Eight strictly correlated electrons in a super-Gaussian dot

In the continuous plane, eight electrons have a density ρ ∝ exp(−r³). Pairs at distance d repel with w = 1/√(d² + 0.25). V is the least mean repulsion of any plan, a joint distribution of the 8 positions with density ρ.

Bounds on V are rounded outwards (lower ones down, upper ones up), and percentages come from the printed numbers.

A first bound uses only ∫r²ρ ≈ 8·0.659 ≈ 5.27. As Σ_{i<j} d² = 8Σ|r_i|² − |Σr_i|², the mean d² of the 28 pairs is at most (2/7)·5.27 ≈ 1.51, and since w is falling and convex in d², V is at least 28 times w at that d²: V ≥ 21.1.

Upper bounds. The mean number N(r) within r is 1, 2, … at r = 0.339, 0.486, 0.608, 0.722, 0.839, 0.970, 1.14. Cut ρ into 1600 thin annuli of equal weight, deal them into 200 equally likely configurations, optimize each one's angles and rotate it at random. Placing electrons at N(r) = t, 1 + t, 2 + t, … for 0 < t < 1 gives V ≤ 24.5113, the zigzag t, 2 − t, 2 + t, 4 − t, 4 + t, … gives 24.4612, and annealing the deal gives 24.4529 (5 s).

Lower bounds. Suppose w ≥ g = u(r) + u(r′) + Σ_{l≤L} K_l(r, r′) cos lθ at all radii and mutual angles θ, where each kernel K_l is positive semidefinite. Summed over all pairs and self-pairs, its term is a sum of squared multipole moments, which average at least those of ρ (zero for l > 0). So V ≥ 7∫ρu + ½∬ρρK₀ − ½Σ∫ρK_l(r, r). A semidefinite program finds g in 18 radial splines, and interval arithmetic checks it everywhere, lowering it slightly where needed. Gaps to the best plan are relative to its repulsion:
L | unknowns | V ≥ | gap | time | g at r = r′ = 0.72
0 | 171 | 19.2533 | 21% | 5 s | 0.656
1 | 342 | 23.2222 | 5.0% | 8 s | 0.877 + 0.297 cos θ
2 | 513 | 24.1865 | 1.1% | 9 s | 0.969 + 0.409 cos θ + 0.096 cos 2θ
3 | 684 | 24.4084 | 0.18% | 10 s | 1.010 + 0.467 cos θ + 0.140 cos 2θ + 0.033 cos 3θ
4 | 855 | 24.4420 | 0.045% | 12 s | 1.028 + 0.495 cos θ + 0.161 cos 2θ + 0.049 cos 3θ + 0.010 cos 4θ
6 | 1197 | 24.4423 | 0.043% | 15 s | 1.029 + 0.496 cos θ + 0.162 cos 2θ + 0.050 cos 3θ + 0.011 cos 4θ
Terms of g under 0.0005 in size are left out.

So 24.4423 ≤ V ≤ 24.4529. What follows is uncertified.

The bound's derivative approximates the Kantorovich potential v = δV/δρ; a trap −v would balance the repulsion. The last three columns are averages over the best plan, for an electron at r and for the count within r:
r | N(r) | ρ | v − v(1.4) | outward force | distance to nearest neighbour | count's variance
0.15 | 0.20 | 2.8 | 3.62 | 0.97 | 0.61 | 0.16
0.26 | 0.59 | 2.8 | 3.48 | 1.6 | 0.60 | 0.24
0.4 | 1.38 | 2.6 | 3.21 | 2.4 | 0.63 | 0.24
0.5 | 2.11 | 2.5 | 2.95 | 2.9 | 0.62 | 0.34
0.59 | 2.85 | 2.3 | 2.67 | 3.3 | 0.64 | 0.91
0.68 | 3.63 | 2.1 | 2.36 | 3.5 | 0.62 | 0.42
0.77 | 4.42 | 1.8 | 2.04 | 3.7 | 0.68 | 0.59
0.86 | 5.17 | 1.5 | 1.71 | 3.6 | 0.69 | 1.17
0.95 | 5.86 | 1.2 | 1.39 | 3.5 | 0.75 | 1.06
1.1 | 6.79 | 0.75 | 0.875 | 3.2 | 0.84 | 0.38
1.2 | 7.23 | 0.50 | 0.562 | 3.0 | 0.91 | 0.33
1.4 | 7.75 | 0.18 | 0 | 2.6 | 1.0 | 0.19

How closely the rounded series for g follow w at r = r′ = 0.72 (rounded and not yet lowered, they can slightly exceed it):
θ | w | L = 1 | L = 2 | L = 4 | L = 6
15° | 1.872 | 1.164 | 1.447 | 1.685 | 1.689
30° | 1.604 | 1.134 | 1.371 | 1.532 | 1.534
45° | 1.344 | 1.087 | 1.258 | 1.333 | 1.333
60° | 1.141 | 1.026 | 1.126 | 1.141 | 1.141
75° | 0.991 | 0.954 | 0.992 | 0.987 | 0.987
90° | 0.882 | 0.877 | 0.873 | 0.877 | 0.878
105° | 0.802 | 0.800 | 0.780 | 0.800 | 0.801
120° | 0.744 | 0.729 | 0.717 | 0.744 | 0.745
150° | 0.677 | 0.620 | 0.663 | 0.675 | 0.675
180° | 0.656 | 0.580 | 0.656 | 0.655 | 0.656

Each program's dual is a relaxed pair distribution. In any plan 8 + 2⟨Σ_{i<j} cos lθ⟩ is a mean square, but these distributions need to keep it nonnegative only for l ≤ L:
l | L = 1 | L = 2 | L = 4 | L = 6 | plan
1 | 0.4 | 0.1 | 0.04 | 0.04 | 0.02
2 | −42 | 1.6 | 1.5 | 1.6 | 2.0
3 | 29 | −32 | 2.1 | 2.0 | 0.3
4 | 45 | 35 | 0.5 | 0.5 | 1.8
5 | −20 | 10 | 5 | 7 | 0.3
6 | −13 | 31 | 24 | 22 | 27

Some of the plan's configurations, as radii and angles from the outermost, with their repulsion before rounding:
1.6 at 0°, 0.84 at 170°, 0.77 at 286°, 0.76 at 111°, 0.72 at 229°, 0.66 at 54°, 0.48 at 345°, 0.11 at 171°: repulsion 24.5
1.4 at 0°, 0.95 at 169°, 0.88 at 281°, 0.82 at 105°, 0.64 at 226°, 0.59 at 47°, 0.43 at 331°, 0.18 at 152°: repulsion 24.6
1.3 at 0°, 1.0 at 173°, 0.94 at 281°, 0.87 at 105°, 0.58 at 228°, 0.58 at 47°, 0.40 at 328°, 0.24 at 145°: repulsion 24.5
1.3 at 0°, 1.2 at 179°, 0.77 at 294°, 0.76 at 115°, 0.66 at 57°, 0.66 at 236°, 0.33 at 349°, 0.28 at 169°: repulsion 24.5
1.3 at 0°, 1.2 at 180°, 0.71 at 61°, 0.71 at 240°, 0.71 at 299°, 0.71 at 120°, 0.32 at 0°, 0.28 at 180°: repulsion 24.5